Anticommuting sets for the XXZ model on a triangle with a tail

Each site has a spin ½ with Pauli matrices X, Y, Z, and a string is a product of these. Enclose the lowest eigenvalue E₀ of
  (a) H = 3X₁X₂ + 3Y₁Y₂ + 3X₁X₃ + 3Y₁Y₃ + 3X₂X₃ + 3Y₂Y₃ + 4X₃X₄ + 4Y₃Y₄ + Z₁Z₂ − Z₁Z₃ − Z₂Z₃ + Z₃Z₄
  (b) H = 2X₁X₂ + 2Y₁Y₂ + 2X₁X₃ + 2Y₁Y₃ + 2X₂X₃ + 2Y₂Y₃ + 4X₃X₄ + 4Y₃Y₄ + Z₁Z₂ + Z₁Z₃ + Z₂Z₃ + Z₃Z₄

Bounds are rounded outwards (lower ones down, upper ones up). Percentages come from the rounded numbers as printed.

(a) Giving each term its own lowest eigenvalue, E₀ ≥ −30. These terms anticommute:
  X₁X₂ with Y₁Y₃, Y₂Y₃, Z₁Z₃, Z₂Z₃
  Y₁Y₂ with X₁X₃, X₂X₃, Z₁Z₃, Z₂Z₃
  X₁X₃ with Y₂Y₃, Y₃Y₄, Z₁Z₂, Z₂Z₃, Z₃Z₄
  Y₁Y₃ with X₂X₃, X₃X₄, Z₁Z₂, Z₂Z₃, Z₃Z₄
  X₂X₃ with Y₃Y₄, Z₁Z₂, Z₁Z₃, Z₃Z₄
  Y₂Y₃ with X₃X₄, Z₁Z₂, Z₁Z₃, Z₃Z₄
  X₃X₄ with Z₁Z₃, Z₂Z₃
  Y₃Y₄ with Z₁Z₃, Z₂Z₃
A sum Σ aP of mutually anticommuting strings squares to Σ a², so it is at least −√(Σ a²). Splitting the terms into such groups,
  3X₁X₂ + 3Y₁Y₃ ≥ −√(9 + 9) = −3√2
  3Y₁Y₂ + 3X₂X₃ ≥ −√(9 + 9) = −3√2
  3X₁X₃ − Z₂Z₃ + 4Y₃Y₄ ≥ −√(9 + 1 + 16) = −√26
  −Z₁Z₃ + 3Y₂Y₃ + 4X₃X₄ ≥ −√(1 + 9 + 16) = −√26
  Z₁Z₂ + Z₃Z₄ ≥ −2 (term by term)
and E₀ ≥ −2 − 6√2 − 2√26 ≥ −20.6834.

Putting a = ⟨P⟩ gives Σ⟨P⟩² ≤ 1 on any such set. These inequalities can be added with weights, even where the sets overlap. The weighted sets
  5 × {Y₁Y₂, X₂X₃, Z₁Z₃}
  5 × {X₁X₂, Y₁Y₃, Z₂Z₃}
  2 × {Y₁Y₃, X₂X₃, Z₁Z₂}
  1 × {Y₁Y₃, X₃X₄, Z₂Z₃}
  6 × {Y₂Y₃, X₃X₄, Z₁Z₃}
  2 × {X₁X₃, Y₂Y₃, Z₃Z₄}
  6 × {X₁X₃, Y₃Y₄, Z₂Z₃}
  1 × {X₂X₃, Y₃Y₄, Z₁Z₃}
add up to 5⟨X₁X₂⟩² + 5⟨Y₁Y₂⟩² + 8⟨X₁X₃⟩² + 8⟨Y₁Y₃⟩² + 8⟨X₂X₃⟩² + 8⟨Y₂Y₃⟩² + 7⟨X₃X₄⟩² + 7⟨Y₃Y₄⟩² + 2⟨Z₁Z₂⟩² + 12⟨Z₁Z₃⟩² + 12⟨Z₂Z₃⟩² + 2⟨Z₃Z₄⟩² ≤ 28. By Cauchy–Schwarz, with each squared coupling divided by its coefficient in that sum,
  ⟨H⟩² ≤ 28·(9/5 + 9/5 + 9/8 + 9/8 + 9/8 + 9/8 + 16/7 + 16/7 + 1/2 + 1/12 + 1/12 + 1/2) = 5812/15,
so E₀ ≥ −19.6842.

For an upper bound, take the state with X₁X₂ = Y₁Y₂ = X₃X₄ = Y₃Y₄ = −1. Only products of the fixed strings have nonzero means, so ⟨X₁X₃⟩ = ⟨Y₁Y₃⟩ = ⟨X₂X₃⟩ = ⟨Y₂Y₃⟩ = ⟨Z₁Z₃⟩ = ⟨Z₂Z₃⟩ = 0, ⟨Z₁Z₂⟩ = ⟨Z₃Z₄⟩ = −1. This gives ⟨H⟩ = 3·(−1) + 3·(−1) + 4·(−1) + 4·(−1) − 1 − 1 = −16.

Hence −19.6842 ≤ E₀ ≤ −16, a gap of 23% of the trial energy's depth below the spectrum's mean (at 0). Numerically (uncertified) E₀ ≈ −16.0000, so the lower bound has all of the slack. In the numerical ground state the sets have Σ⟨P⟩² ≈ 1.00, 1.00, 1.00, 1.00, 1.00, 1.00, 1.00, 1.00. Equality in the bound would need, among other things, ⟨X₁X₃⟩ ≈ −0.53, ⟨Y₁Y₃⟩ ≈ −0.53 and ⟨X₂X₃⟩ ≈ −0.53, where that state has 0.00, 0.00 and 0.00.

(b) Term by term, E₀ ≥ −24. Grouping the terms,
  2X₁X₂ + 2Y₁Y₃ ≥ −√(4 + 4) = −2√2
  2Y₁Y₂ + 2X₂X₃ ≥ −√(4 + 4) = −2√2
  2X₁X₃ + Z₂Z₃ + 4Y₃Y₄ ≥ −√(4 + 1 + 16) = −√21
  Z₁Z₃ + 2Y₂Y₃ + 4X₃X₄ ≥ −√(1 + 4 + 16) = −√21
  Z₁Z₂ + Z₃Z₄ ≥ −2 (term by term)
and E₀ ≥ −2 − 4√2 − 2√21 ≥ −16.8221.

The weighted sets
  2 × {Y₁Y₂, X₂X₃, Z₁Z₃}
  2 × {X₁X₂, Y₁Y₃, Z₂Z₃}
  1 × {Y₁Y₃, X₂X₃, Z₁Z₂}
  1 × {Y₁Y₃, X₃X₄, Z₂Z₃}
  3 × {Y₂Y₃, X₃X₄, Z₁Z₃}
  1 × {X₁X₃, Y₂Y₃, Z₃Z₄}
  3 × {X₁X₃, Y₃Y₄, Z₂Z₃}
  1 × {X₂X₃, Y₃Y₄, Z₁Z₃}
add up to 2⟨X₁X₂⟩² + 2⟨Y₁Y₂⟩² + 4⟨X₁X₃⟩² + 4⟨Y₁Y₃⟩² + 4⟨X₂X₃⟩² + 4⟨Y₂Y₃⟩² + 4⟨X₃X₄⟩² + 4⟨Y₃Y₄⟩² + ⟨Z₁Z₂⟩² + 6⟨Z₁Z₃⟩² + 6⟨Z₂Z₃⟩² + ⟨Z₃Z₄⟩² ≤ 14. By Cauchy–Schwarz,
  ⟨H⟩² ≤ 14·(4/2 + 4/2 + 4/4 + 4/4 + 4/4 + 4/4 + 16/4 + 16/4 + 1 + 1/6 + 1/6 + 1) = 770/3,
so E₀ ≥ −16.0209.

For an upper bound, take the state with X₁X₂ = Y₁Y₂ = X₃X₄ = Y₃Y₄ = −1. Then ⟨X₁X₃⟩ = ⟨Y₁Y₃⟩ = ⟨X₂X₃⟩ = ⟨Y₂Y₃⟩ = ⟨Z₁Z₃⟩ = ⟨Z₂Z₃⟩ = 0, ⟨Z₁Z₂⟩ = ⟨Z₃Z₄⟩ = −1. This gives ⟨H⟩ = 2·(−1) + 2·(−1) + 4·(−1) + 4·(−1) − 1 − 1 = −14.

Hence −16.0209 ≤ E₀ ≤ −14, a gap of 14% of the trial energy's depth below the spectrum's mean (at 0). Numerically E₀ ≈ −14.0000, so the lower bound has all of the slack. In the ground state the sets have Σ⟨P⟩² ≈ 1.00, 1.00, 1.00, 1.00, 1.00, 1.00, 1.00, 1.00. Equality in the bound would need, among other things, ⟨X₁X₃⟩ ≈ −0.44, ⟨Y₁Y₃⟩ ≈ −0.44 and ⟨X₂X₃⟩ ≈ −0.44, where that state has 0.00, 0.00 and 0.00.